An octomino in the magnetic field B = 2.5

· ■ · ·
· ■ ■ ·
■ ■ ■ ■
■ · · ·

These unit squares have the origin at the picture's lower left corner. Bound the lowest eigenvalue λ₁ of the continuum (−i∇ − A)², with curl A = B and hard walls.

Bounds, including that on |A|, are rounded outwards (lower ones down, upper ones up). Percentages come from the printed bounds.

The flux is 2.5×8/2π = 3.18 quanta. Take A = B(−0.5y + 0.8, 0.5x − 0.8).

hull corner | A/B | squared
(0, 0) | (0.8, −0.8) | 1.28
(1, 0) | (0.8, −0.3) | 0.73
(4, 1) | (0.3, 1.2) | 1.53
(4, 2) | (−0.2, 1.2) | 1.48
(2, 4) | (−1.2, 0.2) | 1.48
(1, 4) | (−1.2, −0.3) | 1.53
(0, 2) | (−0.2, −0.8) | 0.68

So |A| ≤ 1.24B, and by the triangle inequality no √λₙ moves faster than 1.24 per unit of B. If the bound so carried for level n exceeds Ritz value n − 1, Lehmann–Goerisch restores tight lower bounds below n. Each step thus spends at least one level. At B = 0, where Lehmann–Goerisch starts the chain from Liu's bound on a higher level, 4.3047 ≤ λ₁ ≤ 4.3053. Each row carries one bound to the next field, checks it against the Ritz value below it, and encloses λ₁ there.

at the old B | new B | carried bound | Ritz | λ₁
λ₂₆ ≥ 53.31 | 0.08 | (√53.31 − 0.0992)² ≥ 51.87 | λ₂₅ ≤ 49.39 | 4.305 to 4.306
λ₂₄ ≥ 48.79 | 0.1 | (√48.79 − 0.0248)² ≥ 48.44 | λ₂₃ ≤ 47.84 | 4.305 to 4.306
λ₂₂ ≥ 45.81 | 0.12 | (√45.81 − 0.0248)² ≥ 45.47 | λ₂₁ ≤ 44.75 | 4.305 to 4.307
λ₁₉ ≥ 43.09 | 0.14 | (√43.09 − 0.0248)² ≥ 42.76 | λ₁₈ ≤ 41.55 | 4.305 to 4.307
λ₁₈ ≥ 41.21 | 0.22 | (√41.21 − 0.0992)² ≥ 39.94 | λ₁₇ ≤ 39.16 | 4.308 to 4.309
λ₁₇ ≥ 38.77 | 0.36 | (√38.77 − 0.1736)² ≥ 36.63 | λ₁₆ ≤ 35.91 | 4.313 to 4.315
λ₁₆ ≥ 35.62 | 0.38 | (√35.62 − 0.0248)² ≥ 35.32 | λ₁₅ ≤ 34.85 | 4.315 to 4.316
λ₁₅ ≥ 34.53 | 0.54 | (√34.53 − 0.1984)² ≥ 32.23 | λ₁₄ ≤ 31.78 | 4.325 to 4.327
λ₁₄ ≥ 31.49 | 0.6 | (√31.49 − 0.0744)² ≥ 30.66 | λ₁₃ ≤ 30.21 | 4.330 to 4.332
λ₁₃ ≥ 29.96 | 0.72 | (√29.96 − 0.1488)² ≥ 28.35 | λ₁₂ ≤ 28.23 | 4.342 to 4.343
λ₁₂ ≥ 27.98 | 0.78 | (√27.98 − 0.0744)² ≥ 27.19 | λ₁₁ ≤ 26.99 | 4.348 to 4.350
λ₁₁ ≥ 26.82 | 1 | (√26.82 − 0.2728)² ≥ 24.06 | λ₁₀ ≤ 23.59 | 4.377 to 4.378
λ₁₀ ≥ 23.47 | 1.1 | (√23.47 − 0.124)² ≥ 22.28 | λ₉ ≤ 22.13 | 4.392 to 4.394
λ₉ ≥ 21.96 | 1.32 | (√21.96 − 0.2728)² ≥ 19.47 | λ₈ ≤ 19.30 | 4.430 to 4.432
λ₈ ≥ 19.26 | 1.54 | (√19.26 − 0.2728)² ≥ 16.93 | λ₇ ≤ 16.78 | 4.476 to 4.478
λ₇ ≥ 16.73 | 1.6 | (√16.73 − 0.0744)² ≥ 16.12 | λ₆ ≤ 15.89 | 4.489 to 4.491
λ₆ ≥ 15.83 | 1.84 | (√15.83 − 0.2976)² ≥ 13.55 | λ₅ ≤ 13.48 | 4.549 to 4.550
λ₅ ≥ 13.40 | 1.96 | (√13.40 − 0.1488)² ≥ 12.33 | λ₄ ≤ 12.11 | 4.581 to 4.583
λ₄ ≥ 12.03 | 2.18 | (√12.03 − 0.2728)² ≥ 10.21 | λ₃ ≤ 9.933 | 4.646 to 4.648
λ₃ ≥ 9.872 | 2.36 | (√9.872 − 0.2232)² ≥ 8.519 | λ₂ ≤ 8.363 | 4.704 to 4.706
λ₂ ≥ 8.280 | 2.5 | (√8.280 − 0.1736)² ≥ 7.311 | λ₁ ≤ 4.754 | 4.7521 to 4.7537

After 21 steps with 1521 quintic functions (13 s), 4.7521 ≤ λ₁ ≤ 4.7537, a width of 0.36% of the magnetic shift, which is about 4.7537 − 4.3047 = 0.449. The Landau bound λ₁ ≥ B reaches 53% of λ₁, and the diamagnetic bound, which is the field-free 4.3047, reaches 91%. Uncertified, the field-free state has the position covariance C ≈ [0.187, −0.007; −0.007, 0.161], so its shift B² det C/tr C ≈ 0.540 in the best linear gauge is 1.20 times the true one.